Sturmian bounds for H₆⁵⁺ as a piece of the body-centred cubic lattice

Nuclei 1–6, each of charge 1, are fixed at (0,0,1), (1,1,0), (2,0,1), (2,2,1), (3,1,0) and (4,2,1), in units of 2/√3. An electron in ℝ³, at distances r₁, …, r₆ from them, has H = −½Δ − 1/r₁ − … − 1/r₆ in atomic units. We enclose its ground energy E.

Bounds are rounded outwards (lower ones down, upper ones up), and the ratios Mv/v up for E's lower bound and down for its upper one. Gaps and percentages of −E come from the printed bounds.

The point group C₂ makes the sites within {1,6}, {2,5} and {3,4} equivalent. The table gives the distances Rᵢⱼ, the potential of the other charges Zⱼ, and ⟨H⟩ (rounded up) in each nucleus's own 1s orbital. Distances, overlaps and matrices are shown rounded, but used unrounded.
site | to 1 | to 2 | to 3 | to 4 | to 5 | to 6 | Σ Zⱼ/Rᵢⱼ | 1s energy
1 | 0 | 2 | 2.31 | 3.27 | 3.83 | 5.16 | 1.69 | −2.14
2 | 2 | 0 | 2 | 2 | 2.31 | 3.83 | 2.19 | −2.59
3 | 2.31 | 2 | 0 | 2.31 | 2 | 3.27 | 2.17 | −2.58
Site 2 gives E ≤ −2.59, and merging all 6 units of charge gives E ≥ −18.

In the inner product of −½Δ + k²/2, k/rᵢ = Σₙ Pᵢₙ/n, where Pᵢₙ projects on the n² Sturmians of shell n about site i (hydrogen orbitals, all with exponent k). So H ≥ −k²/2 exactly when K = Σ ZᵢPᵢₙ/n is at most k (Birman–Schwinger). Past shell N, replacing 1/n by 1/(N+1) raises K and gives a lower bound on E, while replacing it by 0 gives an upper bound. As Σₙ Pᵢₙ = 1, either leaves a finite matrix.

For N = 1, K ≤ 3 + ½Σ ZᵢPᵢ₁, and that sum's nonzero eigenvalues are those of Mᵢⱼ = S(Rᵢⱼ)Zⱼ, with the overlap S(R) = (1+kR)e^(−kR). For a positive v, the top one lies between the least and greatest (Mv)ᵢ/vᵢ (Collatz–Wielandt). At k = 3.55, S(2) = 0.0067, S(2.31) = 0.0025 and the rest are under 0.0005. With v = 1 the greatest ratio is 1.023. So K ≤ 3 + 1.023/2 ≤ 3.55, and E ≥ −6.30125.
For the upper bound, K ≥ Σ ZᵢPᵢ₁. At k = 1.55, S(2) = 0.185, S(2.31) = 0.128, S(3.27) = 0.038, S(3.83) = 0.018 and S(5.16) = 0.0030. Here are M, with its columns summed over equivalent sites, and a v:
M | 1,6 | 2,5 | 3,4 | v | Mv/v
1 | 1.003 | 0.203 | 0.166 | 1 | 1.741
2 | 0.203 | 1.128 | 0.369 | 2 | 1.598
3 | 0.166 | 0.369 | 1.128 | 2 | 1.580
So K reaches 1.580 ≥ 1.55, and E ≤ −1.20125.

More shells, with k tuned, give these bounds in interval arithmetic. Only functions invariant under C₂ are needed, as the ground state is positive.
N | functions | tail 6/(N+1) | lower | upper | gap/(−E) | time
1 | 3 | 3 | −6.16 | −1.24 | 162% | 10 ms
2 | 15 | 2 | −3.78 | −1.93 | 61% | 20 ms
3 | 42 | 3/2 | −3.21 | −2.49 | 24% | 10 ms
4 | 90 | 6/5 | −3.10 | −2.81 | 9.6% | 20 ms
6 | 273 | 6/7 | −3.046 | −3.001 | 1.5% | 60 ms
8 | 612 | 2/3 | −3.037 | −3.020 | 0.56% | 0.3 s
12 | 1950 | 6/13 | −3.0330 | −3.0280 | 0.17% | 3.7 s
From N = 8 to 12 the gap falls like N^−3.0. The upper bound passes site 2's −2.59 by N = 4. An uncertified Ritz calculation in 294 Gaussians gives −3.0311.

A cut only misprices the weight beyond it. Here, uncertified, are the N = 12 trial state's weights ⟨Pᵢₙ⟩ in percent, the Gaussians' ⟨1/rᵢ⟩ = −∂E/∂Zᵢ, and the same derivative of the N = 2 lower bound.
site | n=1 | 2 | 3 | 4 | 5 | 6 | n>6 | ⟨1/rᵢ⟩ | at N=2
1 | 1.6 | 6.8 | 20.1 | 31.0 | 23.6 | 9.7 | 7.2 | 0.397 | 0.874
2 | 18.1 | 29.3 | 31.5 | 15.9 | 2.5 | 0.9 | 1.8 | 0.718 | 1.20
3 | 18.1 | 30.2 | 32.5 | 14.9 | 1.6 | 1.0 | 1.7 | 0.723 | 1.16
So ⟨−½Δ⟩ ≈ −3.031 + 2×0.397 + 2×0.718 + 2×0.723 ≈ 0.65. Cutting only some sites from 8 shells to 2 drops the lower bound from −3.037 to −3.350 for {1,6} (10% of −E), −3.124 for {2,5} (2.9%) and −3.118 for {3,4} (2.7%).

Multiplying every length by t, at N = 8, with the nuclear repulsion U ≥ 6.060/t:
t | E | gap/(−E) | E + U at least
0.25 | [−7.9915, −7.9853] | 0.078% | 16.2
0.5 | [−5.1014, −5.0923] | 0.18% | 7.01
0.75 | [−3.792, −3.778] | 0.37% | 4.28
1 | [−3.037, −3.020] | 0.56% | 3.02
1.25 | [−2.546, −2.524] | 0.87% | 2.30
1.5 | [−2.202, −2.172] | 1.4% | 1.83
2 | [−1.758, −1.701] | 3.4% | 1.27
E rises with t (Lieb–Simon), so each row's lower bound holds out to the next, starting from −18 at t = 0. That keeps E + U above hydrogen's −0.5 for all t ≤ 2.